TM gap above band 1 of a square photonic crystal of square rods, with plane group p4mm

Light in the plane of an infinite crystal obeys −∇²E = (2πν)² εE, for the field perpendicular to the plane, where ν is 1 over the vacuum wavelength. The cell is spanned by perpendicular vectors of length 1. With centres in fractional coordinates, ε = 16 in a square of side 0.3 (parallel to the axes) centred at (1/2, 1/2); and ε = 1 elsewhere. Bound max ν₁(k) and min ν₂(k) over the Brillouin zone.

Bounds, including that on |k|, are rounded outwards (lower ones down, upper ones up). So are the percentages that bound gap/midgap, which come from the printed bounds on ν.

Wave vectors are listed in the reciprocal basis, so exp(2πi G·r) is periodic for integers G = (h, j), and |G|² = h² + j². The squares fill f = 0.3² ≈ 0.09000 of the cell. So ε has mean 2.350 and Fourier coefficients 15 × f F S, where F is the product of sin x/x at x = π × side × each Cartesian component of G, and S is the mean of exp(−2πi G·r) over the centres. These are the first few, with each entry calculated from unrounded values:

G | G² | F | S | coefficient
(1, 0) | 1 | 0.858 | −1 | −1.159
(1, 1) | 2 | 0.737 | 1 | 0.995
(2, 0) | 4 | 0.505 | 1 | 0.681
(2, 1) | 5 | 0.433 | −1 | −0.585
(2, 2) | 8 | 0.255 | 1 | 0.344
(3, 0) | 9 | 0.109 | −1 | −0.148
(3, 1) | 10 | 0.094 | 1 | 0.127

Write [g] for a function's matrix in the kept plane waves. Ritz's method, with [ε], gives upper bounds. By Cauchy–Schwarz, multiplication by a positive g is at least the operator that is [1/g]⁻¹ on those waves and 0 on the rest. Apply that to g = c − ε, with a constant c > 16. The omitted waves then decouple and see ε = c. So replacing [ε] by c − [1/g]⁻¹ gives lower bounds, so long as each omitted wave has |k + G|² ≥ cν².

For example, at k = (1/2, 0) keep the two waves with |k + G|² = 0.25, the next having 1.25. The better standing wave puts 0.0900 + 0.0773 of its square in the squares, so its Ritz value is ν² ≈ 0.25/(0.1673×16 + 0.8327×1), and ν₁ ≤ 0.267. For ν = 0.21, c ≈ 28.34, and the replacement's larger eigenvalue is c − 1/(0.1673×0.081037 + 0.8327×0.036576) ≈ 5.620, at most |k|²/ν² ≈ 5.669. So ν₁ ≥ 0.21 there.

Symmetry and time reversal leave 1/8 of the zone, a triangle with corners Γ = (0, 0), X = (1/2, 0) and M = (1/2, 1/2). There |k| ≤ 0.7072, so c = (least omitted |G| − 0.7072)²/0.55², rounded down, serves up to ν = 0.55. Where a coarse search puts the edges:

waves | next G² | c | ν₁ at M | ν₂ at X | time
13 | 5 | 7.72 | ≤ 0.280, no lower bound | ≤ 0.447, no lower bound | 2 ms
45 | 16 | 35.8 | [0.2630, 0.2712] | [0.418, 0.433] | 6 ms
137 | 45 | 119 | [0.2698, 0.2709] | [0.4287, 0.4305] | 24 ms
349 | 113 | 325 | [0.27060, 0.27085] | [0.42988, 0.43026] | 0.2 s

With 349 waves, the symmetry points and corners have:

k | vacuum ν² | ν₁ | ν₂
Γ | 0, 1 (×4) | [0.000, 0.001] | [0.515, 0.516]
X | 1/4 (×2) | [0.236, 0.237] | [0.429, 0.431]
M | 1/2 (×4) | [0.270, 0.271] | [0.510, 0.512]

The quadratic form is convex in k. So on a triangle, the top Ritz value in the centre's lowest state is greatest at a corner, and bounds ν₁ from above. Five triangles give ν₁ ≤ 0.2810:

corners | its ν there
Γ, (1/4, 0), (1/4, 1/4) | 0.0298, 0.1565, 0.2195
(1/4, 0), X, (1/4, 1/4) | 0.1633, 0.2708, 0.2076
(1/4, 1/4), X, (1/2, 1/4) | 0.2261, 0.2472, 0.2660
(1/4, 1/4), (1/2, 1/4), (3/8, 3/8) | 0.2224, 0.2666, 0.2612
(3/8, 3/8), (1/2, 1/4), M | 0.2627, 0.2602, 0.2810

For ν₂, take the lower-bound form, replace it by its tangent in k at the centre, and add a large penalty, of rank one, on its own lowest state there. The least eigenvalue is then at most ν₂², and concave in k, so it's least at a corner. Five triangles give ν₂ ≥ 0.3991:

corners | its ν there
Γ, (1/4, 0), (1/4, 1/4) | 0.4924, 0.4636, 0.4567
(1/4, 0), (3/8, 1/8), (1/4, 1/4) | 0.4601, 0.4451, 0.4683
(1/4, 0), X, (3/8, 1/8) | 0.4540, 0.4057, 0.4471
(1/4, 1/4), X, (1/2, 1/4) | 0.4509, 0.3991, 0.4540
(1/4, 1/4), (1/2, 1/4), M | 0.4395, 0.4563, 0.4913

Now bisect the worst cell repeatedly, each half keeping its parent's bound if that is better.

triangles | max ν₁ ≤ | min ν₂ ≥ | gap/midgap ≥ | time
1 + 1 | 0.3604 | 0.3728 | 3.3% | 68 ms
5 + 5 | 0.2810 | 0.3991 | 34.7% | 0.4 s
20 + 20 | 0.2709 | 0.4296 | 45.3% | 1.7 s
20 + 80 | 0.2709 | 0.4298 | 45.3% | 5.8 s

So 0.2709 < ν < 0.4298 has no TM mode. Conversely ν₁ ≥ 0.2706 at M and ν₂ ≤ 0.43026 at X, which encloses both edges and limits the ratio to 45.6%. Before rounding, the cutoff's uncertainty in those two levels makes up nearly all of the enclosures' combined width. Those two Ritz states hold 93% and 42% of their electric energy where ε = 16.

TE modes fill this gap: band 1 runs from 0 at Γ to above 0.524 at M.

With 145 waves and other sizes:

side | max ν₁ | min ν₂
0.24 | [0.307, 0.311] | [0.469, 0.472]
0.28 | [0.280, 0.283] | [0.443, 0.446]
0.32 | [0.259, 0.261] | [0.411, 0.415]
0.36 | [0.242, 0.245] | [0.378, 0.381]

Raising ε anywhere lowers every frequency, so 0.311 < ν < 0.378 stays free of TM modes even if each side errs independently by up to 0.06.